Certifying the spin gap of a hexagonal bipyramid in the Hubbard model

The eight sites have one orbital each, and the 18 bonds are 1–2–…–7, 1–6, 1–7, 1–8, 2–7, 2–8, 3–7, 3–8, 4–7, 4–8, 5–7, 5–8 and 6–8. The Hamiltonian is H = −t Σ hᵢⱼ + U Σ nᵢ↑nᵢ↓, where hᵢⱼ = Σσ (c†ᵢσ cⱼσ + h.c.) hops along a bond. Here t = 1 and U = 2, so energies are in units of t.

For seven electrons in this finite lattice model, E(S) is the lowest energy with total spin S. Which spin lies lowest, and by how much?

Bounds are rounded outwards (lower ones down, upper ones up). Gaps and percentages come from the rounded numbers.

The one-electron levels are −4.606, −1 (twice), 0, 1 (twice), 2 and 2.606, so seven free electrons leave an open shell, with one in the orbital at 0. That level is spanned by |7⟩ − |8⟩.

S | multiplets | free electrons | E(S) ≤ (numerical eigenvector)
1/2 | 2,352 | −13.21 | −10.758
3/2 | 1,344 | −11.21 | −9.370
5/2 | 216 | −9.21 | −7.850
7/2 | 8 | −2.61 | −2.605

The trial states suggest Δ = E(3/2) − E(1/2) ≈ 1.388, but a positive lower bound on Δ needs a lower bound on E(3/2) above −10.758. We minimize ⟨H⟩ over moments for which ⟨A†B⟩ is a positive semidefinite matrix, and verify the dual solution in interval arithmetic. The sector enters as ⟨A†Z⟩ = 0 for Z = Σnᵢ − 7 and the total Sᶻ − S and S⁺, which annihilate a multiplet's top state. Moments are averaged over the 24 permutations of the sites that preserve H. Rung 0 draws A and B from 1, cᵢσ, nᵢ, nᵢ↑nᵢ↓, cᵢ↑cᵢ↓ and the spins Sᵢ, and each later rung adds a family, all together with adjoints, spin-rotated images and i ↔ j.

rung | added | moments | seconds | E(1/2) ≥ | E(3/2) ≥ | Δ ≥ | Δ ≤
0 | – | 59 and 59 | 0.1 | −13.212 | −11.212 | −0.454 | 3.842
1 | nᵢ↓cᵢ↑ on the 8 sites | 81 and 81 | 0.1 | −11.068 | −9.877 | 0.881 | 1.698
2 | Sᶻᵢcⱼ↑ + S⁻ᵢcⱼ↓ on the 18 bonds | 215 and 215 | 0.5 | −10.879 | −9.549 | 1.209 | 1.509
3 | Sᶻᵢcₖ↑ + S⁻ᵢcₖ↓ on the 10 pairs i, k two bonds apart | 343 and 343 | 1.0 | −10.791 | −9.490 | 1.268 | 1.421
4 | nᵢcⱼ↑ on the 18 bonds | 561 and 561 | 3.9 | −10.788 | −9.475 | 1.283 | 1.418
5 | c†ⱼ↓cᵢ↑cᵢ↓ on the 18 bonds | 827 and 827 | 7.0 | −10.780 | −9.461 | 1.297 | 1.410
6 | c†c and cc on all 28 pairs (the D, Q and G conditions) | 928 and 928 | 9.7 | −10.772 | −9.388 | 1.370 | 1.402

Rung 1 is the first to prove Δ > 0, and the last bracket is 2.3% as wide as the expected gap. For the other spins, rung 0 without the condition on S⁺ gives E(S) ≥ −9.212 for all S ≥ 5/2. So the ground state is a doublet, and these bounds put every other spin at least 1.370 higher. Here the sectors are small enough for verified Cholesky factorizations of H − E. With the numerical eigenvectors they give −10.7590 ≤ E(1/2) ≤ −10.7589 and −9.3706 ≤ E(3/2) ≤ −9.3705, so 1.3883 ≤ Δ ≤ 1.3885. The differences of each rung's two lower bounds, 1.191, 1.330, 1.301, 1.313, 1.319 and 1.384 from rung 1 on, are only estimates. At rung 6, a rotation-invariant mixture with only ⟨S²⟩ ≥ 15/4 has 430 moments and gives E(3/2) ≥ −9.822, a loss of 0.434. Keeping Sᶻ = 3/2 but dropping the condition on S⁺ gives −9.388, with no loss at these digits.

Some uncertified moments at rung 6, beside the symmetry-averaged trial states', are:

moment | S = 1/2, optimum | S = 1/2, trial | S = 3/2, optimum | S = 3/2, trial
⟨Sᶻ₁⟩ | −0.005 | −0.005 | 0.165 | 0.165
⟨Sᶻ₇⟩ | 0.264 | 0.264 | 0.255 | 0.255
⟨h₁₂⟩ | 1.046 | 1.049 | 0.728 | 0.729
⟨h₁₇⟩ | 0.547 | 0.547 | 0.545 | 0.546
electrons per orbital at −1.000 | 1.941 | 1.945 | 1.469 | 1.470
electrons per orbital at 0.000 | 1.000 | 1.000 | 1.000 | 1.000
electrons per orbital at 1.000 | 0.052 | 0.048 | 0.523 | 0.524
electrons per orbital at 2.000 | 0.019 | 0.018 | 0.030 | 0.026
electrons per orbital at 2.606 | 0.013 | 0.012 | 0.009 | 0.008

For other values of U the first rungs give these lower bounds on Δ.

U | E(1/2) ≤ | E(3/2) ≤ | difference | rung 1 | rung 2 | rung 3 | rung 4 | rung 5 | rung 6
−8 | −30.290 | −24.710 | 5.580 | 4.246 | 4.483 | 4.800 | 4.898 | 5.159 | 5.331
−2 | −16.403 | −14.209 | 2.194 | 1.656 | 1.738 | 1.907 | 1.952 | 2.055 | 2.170
1 | −11.895 | −10.216 | 1.679 | 1.402 | 1.573 | 1.606 | 1.616 | 1.623 | 1.673
4 | −8.992 | −8.051 | 0.941 | 0.073 | 0.661 | 0.760 | 0.781 | 0.803 | 0.884
8 | −6.994 | −6.455 | 0.539 | −0.694 | 0.113 | 0.273 | 0.322 | 0.349 | 0.410
16 | −5.474 | −5.137 | 0.337 | −1.041 | −0.220 | −0.008 | 0.099 | 0.128 | 0.167